Choosing moments to bound the energy of a 12-site piece of the triangular lattice in the extended Hubbard model

The sites, with one orbital each, lie on a triangular grid:

         1       2   3
       4   5   6       7
 8   9          10  11
  12

The 14 nearest-neighbour bonds are 2–3, 4–5–6, 8–9, 10–11, 1–4, 1–5, 2–6, 3–7, 4–9, 6–10, 7–11, 8–12 and 9–12. The Hamiltonian is H = −t Σ hᵢⱼ + U Σ nᵢ↑nᵢ↓ + V Σ (nᵢ − 1)(nⱼ − 1), where hᵢⱼ = Σσ (c†ᵢσ cⱼσ + h.c.) hops along a bond. Here t = −1, U = 4 and V = 2 on the bonds, so energies are in units of |t|.

E₀ is the lowest energy of this finite lattice model with six electrons. Which of 10 families of constraints raise a lower bound on it most?

Bounds are rounded outwards (lower ones down, upper ones up), and in the table of candidates, shares between 1.5% and 2% are rounded down. Unless stated otherwise, gaps and percentages come from the printed numbers.

The one-electron levels are −2.167, −1.732, −1.396, −1 (twice), −0.687, −0.365, 1 (twice), 1.732, 2.084 and 2.531, so six free electrons close a shell below a gap of 0.396, at a total of −10.59. With the interaction, the best determinant found, which breaks spin symmetry with |n↑ − n↓| up to 0.71, gives E₀ ≤ −4.790, and a Lanczos vector of spin 0 over 48,400 determinants gives E₀ ≤ −5.482. Their difference, 0.692, serves as the correlation energy.

A ground state makes the matrix ⟨A†B⟩ positive semidefinite for A, B in any list of operators, and has ⟨A†(Σnᵢ − 6)⟩ = 0, so the least ⟨H⟩ under these conditions is a lower bound. The first list has 1, cᵢσ, nᵢ, nᵢ↑nᵢ↓, cᵢ↑cᵢ↓, the spins Sᵢ and their adjoints. Averaging over spin rotations and the four permutations of the sites that preserve H leaves 295 unknown moments, and the bound is −10.045. No state has the optimal moments found. They make site 6 empty, single and double with probabilities p₀ = 0.593, p₁ = 0.000 and p₂ = 0.407, for which Cauchy–Schwarz limits √(⟨h₂₆⟩² + ⟨h₅₆⟩² + ⟨h₆,₁₀⟩²) to √(8p₁)(√p₀ + √p₂) = 0.00, yet they have √(0.877² + 1.333² + 0.877²) = 1.82.

At site 4 the equations of motion are
  [c₄↑, H] = c₁↑ + c₅↑ + c₉↑ + 4n₄↓c₄↑ + φc₄↑,
  [n₄↓c₄↑, H] = 4n₄↓c₄↑ + φn₄↓c₄↑ + (n₄↓c₁↑ − S⁻₄c₁↓ + c†₁↓c₄↑c₄↓) + (n₄↓c₅↑ − S⁻₄c₅↓ + c†₅↓c₄↑c₄↓) + (n₄↓c₉↑ − S⁻₄c₉↓ + c†₉↓c₄↑c₄↓),
where φ = 2(n₁ − 1) + 2(n₅ − 1) + 2(n₉ − 1) is the potential of the other sites.
They suggest some of these 10 candidates, each taken together with adjoints, spin-rotated images and i ↔ j:
- Hubbard operators: nᵢ↓cᵢ↑ on the 12 sites
- hops: Σσ c†ᵢσ cⱼσ on the 14 bonds
- spin-flip hops: c†ᵢ↑cⱼ↓ on the 14 bonds
- spin-dressed electrons: Sᶻᵢcⱼ↑ + S⁻ᵢcⱼ↓ on the 14 bonds
- charge-dressed electrons: nᵢcⱼ↑ on the 14 bonds
- pair-dressed holes: c†ⱼ↓cᵢ↑cᵢ↓ on the 14 bonds
- spin-3/2 operators: S⁺ᵢcⱼ↓ on the 14 bonds
- electron triples: cᵢ↑cᵢ↓cⱼ↑ on the 14 bonds
- distant spin dressings: Sᶻᵢcₖ↑ + S⁻ᵢcₖ↓ on the 14 pairs i, k two bonds apart
- two-site density matrices: ρ ⪰ 0 on the 14 bonds

Each round tries every candidate left. The table gives the share of the remaining gap that it closes, and the best is kept. A row ends when its family is kept, and too large means over 3500 moments. Nothing tried in round 6 reaches 2%, so we stop there. Figures for sets whose bounds aren't printed use unrounded values.

candidate | round 1 | round 2 | round 3 | round 4 | round 5 | round 6
Hubbard operators | 8% | 52%
hops | 39% | 18% | 0% | 5% | 12%
spin-flip hops | 4% | <0.1% | 0% | <0.1% | <0.1% | 0.1%
spin-dressed electrons | 3% | 30% | 47%
charge-dressed electrons | 44%
pair-dressed holes | 0.2% | 26% | 14% | 15%
spin-3/2 operators | 0.1% | 0% | 0% | 1% | 0.3% | 1%
electron triples | 16% | 4% | 12% | 4% | 2% | 1%
distant spin dressings | 1.5% | 8% | 7% | 11% | too large | too large
two-site density matrices | 29% | 12% | 11% | 4% | 1.5% | 1%

round | added | moments | largest block | seconds for the kept set | E₀ ≥ | gap/correlation energy
1 | charge-dressed electrons | 645 | 28 | 0.3 | −8.045 | 370%
2 | Hubbard operators | 872 | 37 | 0.8 | −6.724 | 179%
3 | spin-dressed electrons | 1598 | 56 | 3.5 | −6.137 | 95%
4 | pair-dressed holes | 2584 | 75 | 8.2 | −6.038 | 80%
5 | hops | 2778 | 75 | 11 | −5.969 | 70%

The Hubbard operators work together with the charge-dressed electrons: they raise the bound by 0.384 in round 1, but by 1.321 in round 2. Once the charge-dressed electrons are in, the gain from two-site density matrices falls from 1.338 to 0.310. Leaving one family out of the final set multiplies its gap by 2.1 (charge-dressed electrons), 1.20 (Hubbard operators), 2.2 (spin-dressed electrons), 1.28 (pair-dressed holes) and 1.14 (hops).

Here are some uncertified moments of the optima found, beside the symmetry-averaged trial state's. Spin correlations are left out where the energy needn't fix them yet.

moment | round 1 | round 2 | round 5 | trial state
⟨n₁⟩ | 0.259 | 0.212 | 0.245 | 0.266
⟨n₂⟩ | 0.419 | 0.404 | 0.364 | 0.243
⟨n₃⟩ | 0.546 | 0.548 | 0.554 | 0.634
⟨n₄⟩ | 0.536 | 0.612 | 0.596 | 0.536
⟨n₅⟩ | 0.692 | 0.685 | 0.663 | 0.710
⟨n₆⟩ | 0.727 | 0.740 | 0.797 | 0.915
⟨n₇⟩ | 0.490 | 0.441 | 0.460 | 0.440
⟨n₁↑n₁↓⟩ | 0.0001 | 0.001 | 0.001 | 0.003
⟨n₂↑n₂↓⟩ | 0.001 | 0.006 | 0.007 | 0.005
⟨n₃↑n₃↓⟩ | 0.003 | 0.006 | 0.010 | 0.010
⟨n₄↑n₄↓⟩ | 0.009 | 0.054 | 0.042 | 0.029
⟨n₅↑n₅↓⟩ | 0.038 | 0.051 | 0.045 | 0.067
⟨n₆↑n₆↓⟩ | 0.078 | 0.110 | 0.126 | 0.155
⟨n₇↑n₇↓⟩ | 0.000 | 0.011 | 0.017 | 0.035
⟨h₁₄⟩ | −0.286 | −0.329 | −0.350 | −0.322
⟨h₁₅⟩ | −0.501 | −0.436 | −0.464 | −0.617
⟨h₂₃⟩ | −0.772 | −0.758 | −0.679 | −0.527
⟨h₂₆⟩ | −0.794 | −0.701 | −0.765 | −0.674
⟨h₃₇⟩ | −0.883 | −0.778 | −0.807 | −0.891
⟨h₄₅⟩ | −0.612 | −0.580 | −0.519 | −0.365
⟨h₄₉⟩ | −1.298 | −1.186 | −1.286 | −1.373
⟨S₁·S₄⟩ | – | – | 0.003 | 0.006
⟨S₁·S₅⟩ | – | – | 0.002 | −0.009
⟨S₂·S₃⟩ | – | – | −0.028 | −0.001
⟨S₂·S₆⟩ | – | – | −0.076 | −0.043
⟨S₃·S₇⟩ | – | – | −0.065 | −0.091
⟨S₄·S₅⟩ | – | – | −0.038 | −0.010

With the multipliers checked in interval arithmetic, the families kept give −5.969 ≤ E₀ ≤ −5.482. For other values of V, here is the bracket with the first list and Hubbard operators, and the share of it that one more family closes.

V | 0 | 0.5 | 1 | 4
E₀ ≤ | −8.791 | −7.639 | −6.711 | −5.462
E₀ ≥ | −9.628 | −9.353 | −9.201 | −16.199
hops | 0.2% | 18% | 26% | 28%
spin-flip hops | 1% | <0.1% | 0% | 1%
spin-dressed electrons | 58% | 32% | 16% | 7%
charge-dressed electrons | 43% | 58% | 63% | 84%
pair-dressed holes | 8% | 4% | 2% | 2%
spin-3/2 operators | 0% | 0% | 0% | 0.1%
electron triples | 0% | 10% | 11% | 45%
distant spin dressings | 16% | 6% | 3% | 1%
two-site density matrices | 11% | 17% | 20% | 67%